The best order of 7 unequal ions in a linear harmonic trap

7 classical particles move on the x axis: 6 of kind A (charge q = 1, trap energy 0.5x² − 0.5x) and 1 of kind B (charge q = 2, trap energy x²). A pair at distance r adds qq′/r. Find the order in the ground state, and enclose its energy E₀.

Bounds, including the cost of other orders, are rounded outwards (lower ones down, upper ones up), and the closest rival's energy down and its slack up. Percentages come from the printed bounds.

In a fixed order each pair energy is convex in x′ − x, so it lies above its tangent at trial positions, a constant force qq′/r². The particles then decouple. With G the net force on one from the others and the linear term, minimizing kx²/2 − Gx, where k = q, gives E ≥ E_trial − Σ (kx − G)²/(2k) for that whole order. Take BAAAAAA at −1.69, −0.66, 0.03, 0.69, 1.36, 2.07, 2.89. For each later particle, a row gives the distance, the pair energy and the force on that particle.
B₁ | 1.03, 1.94175, 1.885 | 1.72, 1.16279, 0.676 | 2.38, 0.84034, 0.353 | 3.05, 0.65574, 0.215 | 3.76, 0.53191, 0.141 | 4.58, 0.43668, 0.095
A₂ | 0.69, 1.44928, 2.1 | 1.35, 0.74074, 0.549 | 2.02, 0.49505, 0.245 | 2.73, 0.3663, 0.134 | 3.55, 0.28169, 0.079
A₃ | 0.66, 1.51515, 2.296 | 1.33, 0.75188, 0.565 | 2.04, 0.4902, 0.24 | 2.86, 0.34965, 0.122
A₄ | 0.67, 1.49254, 2.228 | 1.38, 0.72464, 0.525 | 2.2, 0.45455, 0.207
A₅ | 0.71, 1.40845, 1.984 | 1.53, 0.65359, 0.427
A₆ | 0.82, 1.21951, 1.487
particle | G | kx | slack
B₁ | −3.365 | −3.38 | 5.6×10⁻⁵
A₂ | −0.722 | −0.66 | 0.0019
A₃ | 0.053 | 0.03 | 0.00026
A₄ | 0.738 | 0.69 | 0.0012
A₅ | 1.342 | 1.36 | 0.00016
A₆ | 2.037 | 2.07 | 0.00054
A₇ | 2.917 | 2.89 | 0.00036
The rows' pair energies sum to 5.56921 + 3.33306 + 3.10688 + 2.67173 + 2.06204 + 1.21951, and the trap adds 7.36570. The minimum for BAAAAAA is therefore in [25.3236, 25.3282].

trial for BAAAAAA | lower | upper | gap/E₀
equal spacing 0.8 from −1.7, matched to the equilibrium | 21.9 | 25.9 | 16%
equilibrium rounded to 0.1 | 25.17 | 25.35 | 0.71%
equilibrium rounded to 0.01 | 25.3236 | 25.3282 | 0.018%
equilibrium rounded to 0.001 | 25.327747 | 25.327816 | 0.00027%

The closest rival, ABAAAAA, taken at −1.98, −0.95, −0.02, 0.66, 1.33, 2.05, 2.88, has the unbalanced forces −0.004, −0.042, 0.029, −0.03, 0.077, −0.038, −0.012, so it can't go below its energy less its slack, 25.739 − 0.006 = 25.733. Certifying all 7 orders at their equilibria, in interval arithmetic, took 0.01 s.
rank | order | spacings | E, at least
1 | BAAAAAA | 1.03, 0.70, 0.66, 0.67, 0.71, 0.83 | 25.327811
2 | ABAAAAA | 1.03, 0.93, 0.68, 0.67, 0.71, 0.83 | 25.739
3 | AABAAAA | 0.82, 0.89, 0.90, 0.69, 0.72, 0.83 | 26.239
4 | AAABAAA | 0.81, 0.70, 0.83, 0.91, 0.74, 0.84 | 26.81
5 | AAAABAA | 0.81, 0.69, 0.65, 0.81, 0.97, 0.86 | 27.48
6 | AAAAABA | 0.81, 0.69, 0.64, 0.64, 0.82, 1.12 | 28.27
7 | AAAAAAB | 0.81, 0.69, 0.64, 0.63, 0.64, 0.87 | 29.26
The first equilibrium's energy is at most 25.327812. So 25.327811 ≤ E₀ ≤ 25.327812, and the ground state is BAAAAAA. Any other order costs at least 0.41 more, about 1.6% of E₀.